Barta's rule for hard-core bosons on a strip of three triangles

The bonds ⟨ij⟩ are 1–2, 1–3, 2–3, 2–4, 3–4, 3–5, 4–5. N bosons, at most one to a site, have H = Σ [V nᵢnⱼ + t(bᵢ†bⱼ + bⱼ†bᵢ)]. Does Barta's rule, that E₀ ≥ min Hψ/ψ for positive ψ, apply to the lowest level E₀ of the sector named? Enclose that level.
  (a) N = 2; t = 2; V = 1; odd under the site swap (1 5)(2 4)
  (b) N = 2; t = 1 on 1–2, 4–5 and 2 elsewhere; V = 8 on 2–4, 6 on 1–3, 3–5 and −4 elsewhere; odd under the site swap (1 5)(2 4)
  (c) N = 2; t = 1; V = −4; odd under the site swap (1 5)(2 4)
  (d) N = 2; t = 3; V = −1; odd under the site swap (1 5)(2 4)

Bounds are rounded outwards (lower ones down, upper ones up). Percentages come from the rounded numbers as printed.

(a) The amplitudes (with their weights) are ψ₁ on 11000 (2), ψ₂ on 10100 (2), ψ₃ on 10010 (2), ψ₄ on 01100 (2). Configurations unrelated to these vanish in this sector. The weight w counts the configurations that share an amplitude, up to a sign. H is symmetric for the squared norm Σ wψ², and ⟨H⟩ = Σ wψ(Hψ)/Σ wψ². Now
  (Hψ)₁ = ψ₁ + 2ψ₂ + 2ψ₃ + 2ψ₄
  (Hψ)₂ = 2ψ₁ + ψ₂ + 2ψ₃ + 2ψ₄
  (Hψ)₃ = 2ψ₁ + 2ψ₂ − 2ψ₄
  (Hψ)₄ = 2ψ₁ + 2ψ₂ − 2ψ₃ − ψ₄
The rule needs every off-diagonal element of H to be negative or zero. Around ψ₂ → ψ₁ → ψ₃ → ψ₂ the elements are 2, 2, 2. An odd number are positive, and changing the signs of amplitudes keeps the elements' product. So they cannot all be made negative, and the rule does not apply.

For an upper bound, ψ = (−3, −3, 5, 6) has Hψ = (13, 13, −24, −28) and ⟨H⟩ = (−78 − 78 − 240 − 336)/(18 + 18 + 50 + 72) = −366/79 ≤ −4.6329. Yet (2, 2, 1, 1) goes to (10, 10, 6, 5), from which the rule would give the false E₀ ≥ 5.

Making every off-diagonal element negative can only lower E₀, as replacing ψ by |ψ| shows, and then the rule holds. That matrix maps (7, 7, 8, 9) to (−41, −41, −46, −53), so E₀ ≥ −53/9 ≥ −5.8889. Completing squares keeps the signs:
  ⟨ψ|H + 5|ψ⟩ = 2(ψ₁ + ψ₂ − ψ₃ + 2ψ₄)² + (1/2)(3ψ₁ + 3ψ₂ + 4ψ₃)² + (1/22)(11ψ₁ − 5ψ₂)² + (48/11)ψ₂² ≥ 0,
so E₀ ≥ −5.

Hence −5 ≤ E₀ ≤ −4.6329, a gap of 7.9% of the trial energy's depth below the best unsymmetrized configuration (at 0). Numerically (uncertified) E₀ ≈ −4.6361, so the lower bound has over 99% of the slack.

(b) Now
  (Hψ)₁ = −4ψ₁ + 2ψ₂ + 2ψ₃ + 2ψ₄
  (Hψ)₂ = 2ψ₁ + 6ψ₂ + 2ψ₃ + ψ₄
  (Hψ)₃ = 2ψ₁ + 2ψ₂ − 2ψ₄
  (Hψ)₄ = 2ψ₁ + ψ₂ − 2ψ₃ − 6ψ₄
Around ψ₂ → ψ₁ → ψ₃ → ψ₂ the elements are 2, 2, 2, so again the rule does not apply.

For an upper bound, ψ = (−5, 0, 3, 7) has Hψ = (40, 3, −24, −58) and ⟨H⟩ = (−400 − 144 − 812)/(50 + 18 + 98) = −678/83 ≤ −8.1686. Yet (3, 3, 1, 1) goes to (−2, 27, 10, 1), from which the rule would give the false E₀ ≥ −2/3.

With its off-diagonal elements made negative, H maps (3, 1, 2, 4) to (−26, −8, −16, −35), so E₀ ≥ −35/4 = −8.75. Better,
  ⟨ψ|H + 41/5|ψ⟩ = (2/55)(10ψ₁ + 5ψ₂ − 10ψ₃ + 11ψ₄)² + (2/7205)(131ψ₁ + 60ψ₂ + 210ψ₃)² + (38/5895)(40ψ₂ + 9ψ₃)² + (728/45)ψ₂² ≥ 0,
so E₀ ≥ −41/5.

Hence −8.2 ≤ E₀ ≤ −8.1686, a gap of 0.75% of the trial energy's depth below the best unsymmetrized configuration (at −4). Numerically E₀ ≈ −8.1827, so the lower bound has 55% of the slack.

(c) Now
  (Hψ)₁ = −4ψ₁ + ψ₂ + ψ₃ + ψ₄
  (Hψ)₂ = ψ₁ − 4ψ₂ + ψ₃ + ψ₄
  (Hψ)₃ = ψ₁ + ψ₂ − ψ₄
  (Hψ)₄ = ψ₁ + ψ₂ − ψ₃ − 5ψ₄
Around ψ₂ → ψ₁ → ψ₃ → ψ₂ the elements are 1, 1, 1, so again the rule does not apply.

For an upper bound, ψ = (−3, −3, 2, 7) has Hψ = (18, 18, −13, −43) and ⟨H⟩ = (−108 − 108 − 52 − 602)/(18 + 18 + 8 + 98) = −435/71 ≤ −6.1267. Yet (2, 2, 1, 1) goes to (−4, −4, 3, −2), from which the rule would give the false E₀ ≥ −2.

With its off-diagonal elements made negative, H maps (6, 6, 3, 8) to (−41, −41, −20, −55), so E₀ ≥ −55/8 = −6.875. Better,
  ⟨ψ|H + 31/5|ψ⟩ = (1/15)(5ψ₁ + 5ψ₂ − 5ψ₃ + 6ψ₄)² + (1/615)(41ψ₁ + 5ψ₂ + 55ψ₃)² + (6/4715)(46ψ₂ + 55ψ₃)² + (226/115)ψ₃² ≥ 0,
so E₀ ≥ −31/5.

Hence −6.2 ≤ E₀ ≤ −6.1267, a gap of 3.4% of the trial energy's depth below the best unsymmetrized configuration (at −4). Numerically E₀ ≈ −6.1287, so the lower bound has 97% of the slack.

(d) Now
  (Hψ)₁ = −ψ₁ + 3ψ₂ + 3ψ₃ + 3ψ₄
  (Hψ)₂ = 3ψ₁ − ψ₂ + 3ψ₃ + 3ψ₄
  (Hψ)₃ = 3ψ₁ + 3ψ₂ − 3ψ₄
  (Hψ)₄ = 3ψ₁ + 3ψ₂ − 3ψ₃ − 4ψ₄
Around ψ₂ → ψ₁ → ψ₃ → ψ₂ the elements are 3, 3, 3, so again the rule does not apply.

For an upper bound, ψ = (−4, −4, 6, 9) has Hψ = (37, 37, −51, −78) and ⟨H⟩ = (−296 − 296 − 612 − 1404)/(32 + 32 + 72 + 162) = −1304/149 ≤ −8.7516. Yet (2, 2, 1, 1) goes to (10, 10, 9, 5), from which the rule would give the false E₀ ≥ 5.

With its off-diagonal elements made negative, H maps (3, 3, 3, 4) to (−33, −33, −30, −43), so E₀ ≥ −11. Better,
  ⟨ψ|H + 9|ψ⟩ = 2(ψ₁ + ψ₂ + 3ψ₃ − ψ₄)² + 8(ψ₁ + ψ₂ + ψ₄)² + (2/3)(3ψ₁ − 2ψ₂)² + (10/3)ψ₂² ≥ 0,
so E₀ ≥ −9.

Hence −9 ≤ E₀ ≤ −8.7516, a gap of 3.2% of the trial energy's depth below the best unsymmetrized configuration (at −1). Numerically E₀ ≈ −8.7567, so the lower bound has 98% of the slack.